Ground-state energy of soft matter in 8 dimensions with the flat-topped repulsion exp(−(r/1.14)³)

Identical classical particles lie in 8 dimensions at mean density 1, with the pair energy v(r) = exp(−(r/1.14)³). They may coincide. Bound e₀, the infimum of the energy per particle e over all periodic configurations, with any cell and any number of particles in it.

Bounds are rounded outwards (lower ones down, upper ones up). Unless stated otherwise, gaps come from the printed bounds.

Poisson summation gives, for any smooth and rapidly falling radial h,
e = [ĥ(0) − h(0)]/2 + ½ Σ n (v − h)(r) + ½ Σ m ĥ(k),
where n is the mean number of partners at distance r, m ≥ 0 is the Bragg intensity at |k| > 0 (1 for each reciprocal vector of a lattice), and transforms use exp(−2πik·x). The first term is Cohn and Kumar's bound if h ≤ v and ĥ ≥ 0. Numerically v̂(0) = 46.4526, and v̂ dips to −0.062 at k = 0.99, so h = v isn't allowed. The E₈ crystal has its first Bragg shell at 1.414, and putting that at the dip would take (1.414/0.99)⁸ = 17 particles per site.

The best trial crystal from a wider scan, and four of its rivals, with each pair on a site costing v(0) = 1. Both v and e use the unrounded r, and e covers all shells, with the tail bounded.
crystal | per site | first three r (n) on other sites | v(r) | e, at most
E₈ | 17 | 2.015 (4080), 2.85 (36720), 3.49 (114240) | 0.00399, 1.64×10⁻⁷, <10⁻¹² | 16.14283
E₈ | 18 | 2.03 (4320), 2.87 (38880), 3.515 (120960) | 0.00354, 1.17×10⁻⁷, <10⁻¹² | 16.14875
E₈ | 16 | 2 (3840), 2.828 (34560), 3.464 (107520) | 0.00452, 2.33×10⁻⁷, <10⁻¹² | 16.1779
E₈ | 19 | 2.043 (4560), 2.89 (41040), 3.539 (127680) | 0.00315, 8.4×10⁻⁸, <10⁻¹² | 16.1920
E₈ | 15 | 1.984 (3600), 2.806 (32400), 3.436 (100800) | 0.00514, 3.35×10⁻⁷, 1.3×10⁻¹² | 16.258

A certificate of degree 3. With x = 0.5πr² and y = πk²/0.5, the transform takes x, x², x³ times e⁻ˣ to 4 − y, 20 − 10y + y², 120 − 90y + 18y² − y³ times 0.5^(−4) e⁻ʸ. So
h = (0.996 + 0.112x + 0.124x² − 0.0174x³) e⁻ˣ has
ĥ = 0.5^(−4) (1.836 + 0.214y − 0.1892y² + 0.0174y³) e⁻ʸ.
Interval arithmetic proves h ≤ v and ĥ ≥ 0. It's nearly tight at r = 0 (v = 1.000, h = 0.9960), r = 2.11 (v = 0.001763, h = 0.001737) and k = 1.03 (ĥ = 0.00019). With ĥ(0) = 29.376 it gives e₀ ≥ 14.1.

Higher degrees, verified in the same way, with the best of five widths. Gaps are relative to the correlation energy, 7.083, by which the upper bound undercuts the 23.226 of uncorrelated particles. The shells (uncertified) are the first with a weight over 0.001 in the relaxed optimum, the cheapest n, m ≥ 0 that obey Poisson's formula to that degree. No configuration need have them.
degree | x/πr² | r (n) | k (m) | lower bound | gap | seconds (for that width)
3 | 0.5 | 0 (16.6), 2.105 (6562) | 1.028 (373) | 14.34 | 25% | 0.04
7 | 0.5 | 0 (16.6), 2.039 (4622), 2.975 (6.32×10⁴) | 0.996 (262), 1.45 (3576) | 15.816 | 4.6% | 0.04
15 | 0.5 | 0 (16.4), 2.022 (4195), 2.866 (3.92×10⁴) | 0.99 (241), 1.404 (2255) | 16.1196 | 0.33% | 0.1
27 | 0.5 | 0 (16.3), 2.02 (4164), 2.857 (3.75×10⁴) | 0.99 (240), 1.4 (2163) | 16.13961 | 0.045% | 0.1
41 | 0.8 | 0 (16.3), 2.02 (4163), 2.857 (37472) | 0.99 (240), 1.4 (2160) | 16.14033 | 0.035% | 0.4
So 16.14033 ≤ e₀ ≤ 16.14283.

The gap, from unrounded values, shell by shell in the best trial state:
shell | n or m | share of gap
r = 0 | 16 | 0.4%
r = 2.015 | 4080 | 38.8%
r = 2.85 | 36720 | 10.7%
k = 0.992 | 240 | 32.2%
k = 1.404 | 2160 | 9.1%
k = 1.719 | 6720 | 1.8%
Farther shells supply 7.0%.

The last h also proves e₀ ≥ 16.64033ρ − 0.5 at every density ρ. If no two particles are closer than r₀, h ≤ v is only needed beyond it, and degree 41 gives e ≥ 16.1630 for r₀ = 0.05. So no configuration that keeps all particles 0.05 apart can reach e₀.